13 + 6 unequal charges on the sphere S³ with the inverse-cube repulsion 1/r³

19 classical particles lie on the unit sphere in ℝ⁴: 13 of kind A with charge q = 1 and 6 of kind B with charge q = 3. A pair at chord distance r has the energy qq′ times 1/r³. Enclose the lowest total energy E₀.

Bounds are rounded outwards (lower ones down, upper ones up). Unless stated otherwise, gaps come from the printed bounds.

With t = x·y = 1 − r²/2, two unit charges have f(t) = 1/(2 − 2t)^(3/2). The zonal polynomials of S³ are P₁ = t, P₂ = (4t² − 1)/3, P₃ = 2t³ − t, P₄ = (16t⁴ − 12t² + 1)/5, … By the addition theorem, Σ_ij z_i z_j P_k(t_ij) ≥ 0 for any weights z.

First take z = q. Then any h = Σ c_k P_k ≤ f with c₁, c₂, … ≥ 0 gives E₀ ≥ [961c₀ − 67h(1)]/2, as Σq = 31 and Σq² = 67. That is the Delsarte–Yudin problem for M = 961/67 ≈ 14.343 equal particles. If their low multipoles vanished, a particle's partners would have Σ t^j = M⟨t^j⟩ − 1, with the uniform average ⟨t^j⟩, that is −1, 2.5858, −1, 0.7929, −1, … The best h of degree m touches f at the nodes t of their Gauss or Radau rule, with weights w, and proves 33.5 Σ w f. The table uses the unrounded t and w.
m | t (w) | f(t) | lower bound
1 | −0.075 (13.34) | 0.3172 | 141.8
2 | −1 (2.41), 0.128 (10.94) | 0.1250, 0.4345 | 169.3
3 | −0.603 (5.38), 0.282 (7.96) | 0.1743, 0.5807 | 186.3
4 | −1 (0.12), −0.583 (5.36), 0.286 (7.86) | 0.1250, 0.1775, 0.5858 | 186.6

A single h touches f at the same t for all pairs, whatever their charges. Instead give pairs of the kinds a and b their own h_ab = c_ab + Σ G_k[a, b] P_k ≤ f. If the matrices G_k are positive semidefinite, each multipole term T_k = ½ Σ_ij q_i q_j G_k[a_i, a_j] P_k(t_ij) is nonnegative, and E is a constant plus Σ_pairs qq′(f − h_ab) + Σ T_k. A certificate of degree 4, checked in interval arithmetic, is
h_AA = 0.66271 + 1.2663 P₁ + 1.2807 P₂ + 0.9073 P₃ + 0.3551 P₄
h_AB = 0.59752 + 0.9903 P₁ + 0.8456 P₂ + 0.4562 P₃ + 0.1202 P₄
h_BB = 0.53031 + 0.7776 P₁ + 0.5584 P₂ + 0.2294 P₃ + 0.0407 P₄
The G_k pass an exact positivity test, with determinants 0.0040, 0.00010, 1.6×10⁻⁵, 4.5×10⁻⁶. The constant is qq′c_ab for each pair, less ½q² Σ_k G_k[a, a] for each particle:
E₀ ≥ 78 × 0.66271 + 234 × 0.59752 + 135 × 0.53031 − 6.5 × 3.8094 − 27 × 1.6061 = 194.97711.

Semidefinite programs give the best certificates. The middle columns are the dual optimum's nearest shell with at least 0.05 partners, as t (partners), and are uncertified.
degree | A around A | A around B | B around B | lower bound | seconds
1 | −0.0001 (12) | −0.065 (13) | −0.134 (5) | 142.3 | 0.07
2 | 0.243 (8.85) | 0.144 (11.37) | 0.03 (3.88) | 170.9 | 0.1
4 | 0.526 (4.57) | 0.329 (7.99) | 0.105 (3.18) | 194.98 | 0.2
5 | 0.514 (4.42) | 0.35 (7.72) | 0.121 (2.92) | 195.79 | 0.2
9 | 0.508 (4.49) | 0.35 (7.71) | 0.151 (2.67) | 195.91 | 0.4
16 | 0.508 (4.49) | 0.35 (7.71) | 0.151 (2.67) | 195.91 | 0.8

The best of 800 numerical descents has its nearest pairs in these ranges (up to four in a row).
pairs | t (partners) | energy of all such pairs
A around A | 0.58 to 0.49 (3.85), 0.24 (0.92), 0.06 (0.46), −0.04 (0.15) | 42.32
A around B | 0.4 to 0.33 (7), −0.21 (1), −0.3 (2), −0.53 to −0.54 (2) | 109.76
B around B | 0.18 to 0.13 (3), −0.69 (2) | 44.99
So 195.91 ≤ E₀ ≤ 197.07. Relative to the upper bound, the gap is 5.3% with a single h of degree 4, and with matrices 28% at degree 1, 13% at 2, 1.1% at 4, 0.65% at 5, 0.59% at 9 and 0.59% at 16.

From unrounded values, the last gap comes from f − h on AA pairs (26%), f − h on AB pairs (23%), T₄ (15%), T₆ (14%) and other terms, each no larger (22% in all). In the degree-16 certificate, the top eigenvectors of G₁, G₂, …, times the charges, weight a B 2.28, 1.88, 1.37, 0.69, −0.29, −2.03 times as much as an A, against the charge ratio 3.